How a Zeeman field on C3 polarizes the rest of 3-hydroxyfuran

3-Hydroxyfuran, C₄H₄O₂, is the planar ring O–CH–C(OH)–CH–CH, numbered 1 to 5 in that order, with O6 on C3. The ring atoms lie on a circle in the yz plane, with z pointing from its centre to O1 and numbers increasing from +z towards +y, and outside bonds are radial (120° angles within substituents, O–H turned towards the next ring atom). It has O1–C2 = 1.35, C2–C3 = 1.38, C3–C4 = 1.44, C4–C5 = 1.38, C5–O1 = 1.34, C3–O6 = 1.34, C–H = 1.09 and O–H = 0.97 Å. Ĥ is the Coulomb Hamiltonian of 8 π electrons (36 more are frozen) in 6 orbitals: π₁² π₂² π₃² π₄² of Hartree–Fock (RHF) in cc-pVDZ, and the 2 virtual π combinations closest to the STO-3G space. Its rounded integrals define a finite-basis problem, not the continuum one. Energies are in Eh, with totals counted from E(RHF) = −303.490 Eh. The Fock levels are π₁ −0.642 (52% on O1), π₂ −0.571 (71% on O6), π₃ −0.368 (47% on C4), π₄ −0.301 (45% on C2), π₅ 0.255 (37% on C5) and π₆ 0.360 (41% on C3). Percentages are uncertified weights of orbitals on atoms and, below, of vectors in excitations i → a of the RHF determinant (only the largest are listed).

ψ is the lowest of 105 ¹A′ states (in Cs), with energy E₀. Let O_b be the π spin S_z on atom b, in Löwdin-orthogonalized projections of the valence STO-3G functions. Adding −εO_a to Ĥ, where a is C3, changes ⟨O_b⟩ by εR_b to first order. Bound R_b, first when b is C5. Bounds are rounded outwards. Widths are taken from the printed bounds; other table entries, intermediate steps and diagnostics use unrounded values.

As an exception, the self-response's ratio to the uncoupled one comes from the printed numbers. Its range is rounded outwards.

R_b = 2⟨f|K⁻¹|g⟩, where K = Ĥ − E₀, and f and g are O_aψ and O_bψ, both triplets. An untimed diagonalization, then verified, supplies ψ and the gap in K ⪰ Δ for each symmetry in which f has a part:
symmetry | states | lowest state | Δ | f consists of | ‖f‖ | ‖g‖ | ⟨f, g⟩
³A′ | 105 | 80% π₄ → π₅ | 0.194 | 28% π₄ → π₆ and 19% π₃ → π₆ | 0.3936 | 0.3997 | 0.0122

For any x and y, with residuals r = f − Kx and s = g − Ky, J = ⟨f, y⟩ + ⟨x, s⟩ is off by ⟨r|K⁻¹|s⟩. As ‖2K⁻¹ − 1/Δ‖ ≤ 1/Δ, R_b lies in 2J + (⟨r, s⟩ ± ‖r‖‖s‖)/Δ (Barnsley–Robinson). With x = y = 0 this is (0.01218 ± 0.3936×0.3997)/0.194 ≈ [−0.75, 0.88]. Taking x = f/ω, with f's mean excitation energy ω = 0.350, and y likewise, gives 0.1621 + (0.008802 ± 0.1862×0.1921)/0.194 ≈ [0.02, 0.40]. Later rows make J stationary in larger spaces: the span of O_cψ over all atoms c, or excitations of the determinant. Widths are relative to the uncertified R_b = 0.235.
x and y | dimension | ms | 2J | centre shift | ± | R_b | relative width | R_a
x = y = 0 | 0 | 0.7 | 0 | 0.063 | 0.811 | [−0.75, 0.88] | 694% | [0.00, 1.60]
x ∝ f, y ∝ g | 1 | 1 | 0.162 | 0.045 | 0.184 | [0.02, 0.40] | 162% | [0.88, 1.25]
span of all O_cψ | 5 | 1 | 0.188 | 0.075 | 0.104 | [0.15, 0.37] | 94% | [1.01, 1.18]
singles | 8 | 0.9 | 0.213 | 0.096 | 0.421 | [−0.12, 0.74] | 366% | [0.89, 1.67]
up to doubles | 42 | 0.8 | 0.171 | 0.148 | 0.346 | [−0.03, 0.67] | 298% | [0.93, 1.59]
up to triples | 90 | 1 | 0.23447 | 0.00073 | 0.00186 | [0.2333, 0.2371] | 1.6% | [1.0632, 1.0664]

The 5 vectors made from the correlated ψ give an interval 3.2 times narrower than the 42 excitations of the determinant.

For all atoms, beside the uncertified sum over uncoupled RHF orbitals:
b | bonds from C3 | ⟨f, g⟩ | uncoupled | x ∝ f, y ∝ g | span of all O_cψ | up to triples | first of all the trial spaces to fix the sign
C3 | 0 | 0.1549 | 0.329 | [0.88, 1.25] | [1.01, 1.18] | [1.0632, 1.0664] | x ∝ f, y ∝ g
C2 | 1 | −0.1099 | −0.229 | [−1.15, −0.76] | [−1.12, −0.89] | [−0.9687, −0.9652] | x ∝ f, y ∝ g
C4 | 1 | −0.0402 | −0.064 | [−0.43, −0.13] | [−0.39, −0.22] | [−0.2817, −0.2791] | x ∝ f, y ∝ g
O6 | 1 | −0.0093 | −0.010 | [−0.002, 0.054] | [0.030, 0.053] | [0.0374, 0.0392] | span of all O_cψ
O1 | 2 | −0.0077 | −0.028 | [−0.15, −0.02] | [−0.126, −0.059] | [−0.0923, −0.0897] | x ∝ f, y ∝ g
C5 | 2 | 0.0122 | 0.001 | [0.02, 0.40] | [0.15, 0.37] | [0.2333, 0.2371] | x ∝ f, y ∝ g

Alternation of the sign with the number of bonds provably fails at O6 and O1. The uncoupled estimate has the wrong sign at O6. By the best bounds on R_a, the self-response is 3.23 to 3.25 times the uncoupled one.